Bounds on the magnetization curve of the spin-1/2 Heisenberg antiferromagnet on the columnar dimer cubic lattice, J = (2/3, 1, 3/4)

Spins 1/2 sit on the infinite columnar dimer cubic lattice. Its 3D cell has two sites (A1, A2), and A2(−1,0,0) is A2 shifted by (−1,0,0) cells. Each cell's six bonds form three symmetry classes:
class 1, J₁ = 2/3: A1–A2 (making dimers)
class 2, J₂ = 1: A1–A2(−1,0,0) (making dimers)
class 3, J₃ = 3/4: A1–A1(0,1,0), A1–A1(0,0,1), A2–A2(0,1,0), A2–A2(0,0,1) (making sheets)
H = Σ J Sᵢ·Sⱼ − h Σ Sᶻᵢ counts each bond once, with ħ = 1. Bound the ground-state energy per site e at every h ≥ 0, and the field h* at which all spins become polarized.

Decimal bounds and ranges are rounded outwards (lower ends down, upper ends up). Gaps and the trial energy's size come from the rounded bounds.

Let c₁, c₂, c₃ be the mean of ⟨S·S⟩ over each class, and m that of ⟨Sᶻ⟩. Then e = (1/3)c₁ + (1/2)c₂ + (3/2)c₃ − hm. A piece with total spin T has Tᶻ ≤ T, so any rising line under its levels, plotted against T, is an operator inequality in Tᶻ. Averaged over the piece's symmetry copies, it holds for these means in any state. S₁, S₂, … are a piece's spins as listed, and a sum of spins shares its letter with its quantum number.

The bond A1–A2 has levels −3/4, 1/4 at T = 0, 1, so c₁ ≥ max[−3/4, 2m − 3/4].
The bond A1–A2(−1,0,0) likewise gives c₂ ≥ max[−3/4, 2m − 3/4].
The bond A1–A1(0,1,0) likewise gives c₃ ≥ max[−3/4, 2m − 3/4].
(a) On the six-arm star {A1, A2, A1(0,1,0), A1(0,−1,0), A1(0,0,1), A1(0,0,−1), A2(−1,0,0)}, K = S₂+…+S₇ and T = S₁+K give S₁·K = (1/2)T(T+1) − (1/2)K(K+1) − 3/8. Its lowest level for each T is −1, −3/2, −2, 3/2 at T = 1/2, 3/2, 5/2, 7/2, and Tᶻ averages to 7m. So
  c₁ + c₂ + 4c₃ ≥ max[−2, (49/2)m − 43/4].
(b) On the square {A1, A1(0,1,1), A1(0,1,0), A1(0,0,1)} (opposite corners first), K = S₁+S₂, L = S₃+S₄ and T = K+L give K·L = (1/2)T(T+1) − (1/2)L(L+1) − (1/2)K(K+1). Its lowest level for each T is −2, −1, 1 at T = 0, 1, 2, and Tᶻ averages to 4m. So
  4c₃ ≥ max[−2, 4m − 2, 8m − 3].

Minimizing e under these, with c₁ ≤ 1/4, c₂ ≤ 1/4, c₃ ≤ 1/4 and |m| ≤ 1/2, gives a broken line:
h | optimal c₁, c₂, c₃ | optimal m | e ≥
0 to 1/4 | 1/4, −3/4, −3/8 | 0 | −41/48
1/4 to 1/2 | 1/4, −7/12, −5/12 | 1/12 | −5/6 − (1/12)h
1/2 to 19/6 | −3/8, −3/8, −5/16 | 3/16 | −25/32 − (3/16)h
19/6 to 14/3 | −1/4, −1/4, −1/4 | 1/4 | −7/12 − (1/4)h
above 14/3 | 1/4, 1/4, 1/4 | 1/2 | 7/12 − (1/2)h
As e is concave in h, and its slope is at least −1/2, only the corners need proof, each by a positive combination of the inequalities:
  h = 0: e = (1/24)(−c₁) + (1/8)c₂ + (3/8)(c₁ + c₂ + 4c₃) ≥ −1/96 − 3/32 − 3/4 = −41/48
  h = 1/4: e = (1/24)(−c₁) + (1/8)(c₂ − 2m) + (3/8)(c₁ + c₂ + 4c₃) ≥ −1/96 − 3/32 − 3/4 = −41/48
  h = 1/2: e = (1/6)(c₂ − 2m) + (1/3)(c₁ + c₂ + 4c₃) + (1/6)(c₃ − m) ≥ −1/8 − 2/3 − 1/12 = −7/8
  h = 19/6: e = (1/3)(c₁ − 2m) + (1/2)(c₂ − 2m) + (3/2)(c₃ − m) ≥ −1/4 − 3/8 − 3/4 = −11/8
  h = 14/3: e = (1/3)(c₁ − 2m) + (1/2)(c₂ − 2m) + (3/2)(c₃ − 2m) ≥ −1/4 − 3/8 − 9/8 = −7/4

Trial states give upper bounds. In the cone state the spins have azimuth 0° at A1, 180° at A2, advancing by 0°, 180° and 180° per cell along the axes, and one polar angle θ. So e ≤ −(7/12) sin²θ + (7/12) cos²θ − (1/2)h cos θ, which is least at cos θ = (3/14)h, up to 1.
State 1 has all spins up: c₁ = 1/4, c₂ = 1/4, c₃ = 1/4 and m = 1/2, so e ≤ 7/12 − (1/2)h.

The pieces are added one at a time below. Gaps are relative to 0.583, the size of the trial energy at h = 0. The last column is what the inequalities allow once e is at most the trial energy, before that is rounded.
h | e ≥ from bonds | with (a) | with (b) | e ≤ | gap | m over its saturated value
0 | −1.750 | −0.855 | −0.855 | −0.583 (cone) | 47% | ≤ 0.50
1 | −1.750 | −0.987 | −0.969 | −0.636 (cone) | 57% | ≤ 0.61
2 | −1.750 | −1.195 | −1.157 | −0.797 (cone) | 62% | ≤ 0.72
3 | −1.750 | −1.403 | −1.344 | −1.065 (cone) | 48% | 0.15 to 0.83
4 | −1.750 | −1.612 | −1.584 | −1.440 (cone) | 25% | 0.32 to 0.93

Above h = 14/3 the lower bound equals the polarized state's energy, so h* ≤ 14/3 < 4.667. The cone is lower than that state up to h = 14/3. So h* = 14/3 exactly.